Bounds on the pair-binding energy of a Möbius ladder with 4 rungs in the attractive Hubbard model

The eight sites have one orbital each, and the 12 bonds are 1–2–…–8, 1–5, 1–8, 2–6, 3–7 and 4–8. The Hamiltonian is H = −t Σ hᵢⱼ + U Σ nᵢ↑nᵢ↓, where hᵢⱼ = Σσ (c†ᵢσ cⱼσ + h.c.) hops along a bond. Here t = −1 and U = −1, so energies are in units of |t|.

E(N) is the lowest energy of this finite lattice model with N electrons and any spin. We bound Δ = E(8) + E(6) − 2E(7).

Bounds are rounded outwards (lower ones down, upper ones up). Differences and percentages come from the printed numbers.

The one-electron levels are −2.4142 (twice), −1, 0.4142 (twice), 1 (twice) and 3, so seven free electrons leave an open shell, with one in the two orbitals at 0.4142.

energy | N = 6 | N = 7 | N = 8 | second difference
free electrons | −11.6568 | −11.2426 | −10.8284 | 0.0000
least interaction energy | −3 | −3 | −4 | −1
best determinant found (upper bounds) | −12.781 | −12.749 | −12.903 | −0.186
Lanczos vector (upper bounds) | −12.885 | −12.851 | −13.116 | −0.299

The Lanczos vectors have spins 0, 1/2 and 0. To prove Δ < 0, a lower bound on E(7) must exceed the mean of its neighbours' upper bounds, −13.0005. For each N we minimize ⟨H⟩ over moments for which ⟨A†B⟩ is a positive semidefinite matrix and ⟨A†(Σnᵢ − N)⟩ = 0, averaging over the 16 permutations of the sites that preserve H, and verify the dual solution in interval arithmetic. For N = 7 every multiplet has a member with total Sᶻ = ½, so that is fixed too. Rung 0 draws A and B from 1, cᵢσ, nᵢ, nᵢ↑nᵢ↓, cᵢ↑cᵢ↓ and the spins Sᵢ, and each later rung adds a family, all together with adjoints, spin-rotated images and i ↔ j.

rung | added | most moments | seconds | E(6) ≥ | E(7) ≥ | E(8) ≥ | Δ ≥ | Δ ≤
0 | – | 43 | 0.1 | −14.657 | −14.243 | −14.829 | −3.784 | 2.485
1 | nᵢ↓cᵢ↑ on the 8 sites | 59 | 0.1 | −12.957 | −13.069 | −13.486 | −0.741 | 0.137
2 | c†ⱼ↓cᵢ↑cᵢ↓ on the 12 bonds | 134 | 0.3 | −12.948 | −12.986 | −13.431 | −0.677 | −0.029
3 | nᵢcⱼ↑ on the 12 bonds | 251 | 0.5 | −12.914 | −12.924 | −13.252 | −0.464 | −0.153
4 | c†c and cc on all 28 pairs (the D, Q and G conditions) | 433 | 1.7 | −12.895 | −12.881 | −13.159 | −0.352 | −0.239
5 | c†ₖ↓cᵢ↑cᵢ↓ on the 16 pairs i, k two bonds apart | 605 | 2.4 | −12.892 | −12.871 | −13.143 | −0.333 | −0.259
6 | nᵢcₖ↑ on the 16 pairs i, k two bonds apart | 698 | 4.0 | −12.892 | −12.865 | −13.138 | −0.328 | −0.271
7 | Sᶻᵢcⱼ↑ + S⁻ᵢcⱼ↓ on the 12 bonds | 938 | 9.8 | −12.888 | −12.860 | −13.131 | −0.317 | −0.281

Rung 2 is the first to prove Δ < 0, so no chemical potential makes N = 7 the ground state. Moving one electron between two separate copies that hold 7 each lowers their total energy by 0.281 to 0.317. Rung 4 shows that the determinants' −0.186 is too high. The last brackets on the three energies are 0.003, 0.009 and 0.015 wide, which makes that on Δ 0.036 wide, or 12% of the trial states' |Δ|.

Rung 7 gives these bounds when it is told less about the sector. With only the mean number fixed, it admits an equal mixture of 6 and 8 electrons, so no list of operators could prove Δ < 0.

rung 7 with | E(6) ≥ | E(7) ≥ | E(8) ≥ | Δ ≥ | Δ ≤
no condition on Sᶻ | −12.888 | −12.915 | −13.131 | −0.317 | −0.171
only ⟨Σnᵢ⟩ = N | −12.888 | −13.015 | −13.131 | −0.317 | 0.029

These are some of the last rung's uncertified moments, with the symmetry-averaged trial states' in brackets.

moment | N = 6 | N = 7 | N = 8
⟨n₁⟩ | 0.750 (0.750) | 0.875 (0.875) | 1.000 (1.000)
Σ⟨nᵢ↑nᵢ↓⟩ | 1.341 (1.336) | 1.738 (1.715) | 2.470 (2.442)

Around other electron numbers, rung 7 gives:

N | E(N) ≥ | E(N) ≤ | Δ ≥ | trial Δ | Δ ≤
3 | −7.532 | −7.531 | – | – | –
4 | −10.222 | −10.220 | 1.434 | 1.437 | 1.441
5 | −11.474 | −11.472 | −0.166 | −0.161 | −0.157
6 | −12.888 | −12.885 | 1.436 | 1.447 | 1.453
7 | −12.860 | −12.851 | −0.317 | −0.299 | −0.281
8 | −13.131 | −13.116 | 0.307 | 0.333 | 0.363
9 | −13.065 | −13.048 | −0.336 | −0.314 | −0.280
10 | −13.301 | −13.294 | 0.655 | 0.681 | 0.695
11 | −12.868 | −12.859 | – | – | –